Local energies of the spin-½ Ising comb with a field along x

Each cell n ∈ ℤ has spins aₙ and bₙ of length ½ (ħ = 1), and

H = Σₙ [−aᶻₙaᶻₙ₊₁ − 1.5 aᶻₙbᶻₙ − 0.75 (aˣₙ + bˣₙ)].

Bound the ground-state energy per cell, e, by Barta's inequality with Jastrow functions.

Bounds are rounded outwards (lower ones down, upper ones and ⟨H⟩ up). Gaps come from the printed bounds.

No off-diagonal element in the z basis is positive. The ground state is then nonnegative, so for any ψ > 0, e is an average of the local energy Hψ/ψ per cell over configurations, and at least its minimum. A pattern lists the sites in the order a₁, b₁, a₂, … and repeats.

For ψ = 1 the local energy is −1.375 on ↑↑, −0.625 on ↑↓, −1 on ↑↑↑↓, −0.5 on ↑↑↓↑, −1.125 on ↑↑↑↑↑↓ and −25/24 on ↑↑↑↑↓↓, and a search of all patterns finds nothing lower than −1.375.

For ψ = Πₙ u^(2 (aᶻₙbᶻₙ + bᶻₙaᶻₙ₊₁)), lowering aᶻₙ multiplies ψ by u^(−2bᶻₙ₋₁ − 2bᶻₙ); lowering bᶻₙ, by u^(−2aᶻₙ − 2aᶻₙ₊₁) (with the values before the move).

pattern | local energy | at u = 5/4
↑↑ | −0.625 − 0.75u⁻² | −1.1050
↑↓ | 0.125 − 0.75u² | −1.0469
↑↑↑↓ | −0.625 − 0.1875(u⁻² + u²) | −1.0380
↑↑↓↑ | −0.125 − 0.1875(u⁻² + u²) | −0.5380
↑↑↑↑↑↓ | −0.625 − 0.375u⁻² − 0.125u² | −1.0603

Each piece of the local energy depends on at most three consecutive spins, so a configuration is a path through overlapping words, and the lowest is a cycle. The table shows a few, including the lowest from a search of them all, the pattern ↑↑, so e ≥ −1.105.

For ψ = Πₙ u^(2 aᶻₙbᶻₙ) v^(2 aᶻₙaᶻₙ₊₁) w^(2 bᶻₙaᶻₙ₊₁) t^(2 bᶻₙbᶻₙ₊₁), lowering aᶻₙ multiplies ψ by u^(−2bᶻₙ) v^(−2aᶻₙ₋₁ − 2aᶻₙ₊₁) w^(−2bᶻₙ₋₁); lowering bᶻₙ, by u^(−2aᶻₙ) w^(−2aᶻₙ₊₁) t^(−2bᶻₙ₋₁ − 2bᶻₙ₊₁).

pattern | local energy | at u = 23/15, v = 4/3, w = 23/20, t = 25/24
↑↑ | −0.625 − 0.375(u⁻¹v⁻²w⁻¹ + u⁻¹w⁻¹t⁻²) | −0.9406
↑↓ | 0.125 − 0.375(uv⁻²w + uwt⁻²) | −0.8564
↑↑↑↓ | −0.25 − 0.1875(u⁻¹v⁻²w + u⁻¹w⁻¹t² + uv⁻²w⁻¹ + uwt²) | −0.9439
↑↑↓↑ | 0.25 − 0.1875(u⁻¹wt⁻² + u⁻¹v²w⁻¹ + uw⁻¹t⁻² + uv²w) | −0.8868
↑↑↓↓ | −0.125 − 0.375(u⁻¹wt² + u⁻¹v²w) | −0.9302
↑↑↓↑↑↓ | 5/24 − 0.25(u⁻¹w + uw⁻¹) − 0.125(uwt² + uv²w) | −0.9435
↑↑↓↑↓↓↑↓ | −0.375(u⁻¹w + uw) | −0.9425

With words of five spins, the search finds no cycle below the pattern ↑↑↑↓, so e ≥ −0.9439.

A matrix-product state of bond dimension 32 gives e ≤ −0.8948. Each row below optimizes one factor for every product of z components of its type and of even degree. Distances count places in the order above. The factors printed above were simplified, so a row of the same type can do better. A gap is the distance to −0.8948 as a fraction of |e| ≈ 0.8948.

products | factors | e ≥ | gap | some lowest patterns | ⟨H⟩ in ψ | time
pairs, distance ≤ 1 | 2 | −1.089 | 22% | ↑↑, ↑↓ | −0.810 | 0.01 s
pairs, distance ≤ 2 | 4 | −0.942 | 5.3% | ↑↑, ↑↑↑↓, ↑↑↓↓ | −0.884 | 0.02 s
pairs, distance ≤ 3 | 6 | −0.933 | 4.3% | ↑↑, ↑↓, ↓↑ | −0.8876 | 0.02 s
pairs, distance ≤ 4 | 8 | −0.924 | 3.3% | ↑↑, ↓↓, ↑↑↑↑↓↓ | −0.8894 | 0.04 s
pairs, distance ≤ 5 | 10 | −0.922 | 3.0% | ↑↑, ↑↓, ↓↓ | −0.8901 | 0.1 s
pairs, distance ≤ 6 | 12 | −0.920 | 2.8% | ↑↑, ↑↓, ↓↓ | not computed | 0.3 s
degree ≤ 4, distance ≤ 3 | 8 | −0.929 | 3.8% | ↑↑, ↑↓, ↓↓ | −0.8887 | 0.03 s
degree ≤ 4, distance ≤ 4 | 16 | −0.912 | 1.9% | ↑↑, ↓↓, ↑↑↓↓ | −0.8926 | 0.09 s

So local energies and that state give −0.912 ≤ e ≤ −0.8948. The lower bound comes from the optimized factors of the row “degree ≤ 4, distance ≤ 4”, by a separate certificate that is not printed. For comparison, locally translation-invariant density matrices on seven spins give e ≥ −0.9023 (0.3 s), a gap of 0.0075, which is 2.3 times narrower than the 0.0172 of local energies. Altogether, with those density matrices, −0.9023 ≤ e ≤ −0.8948.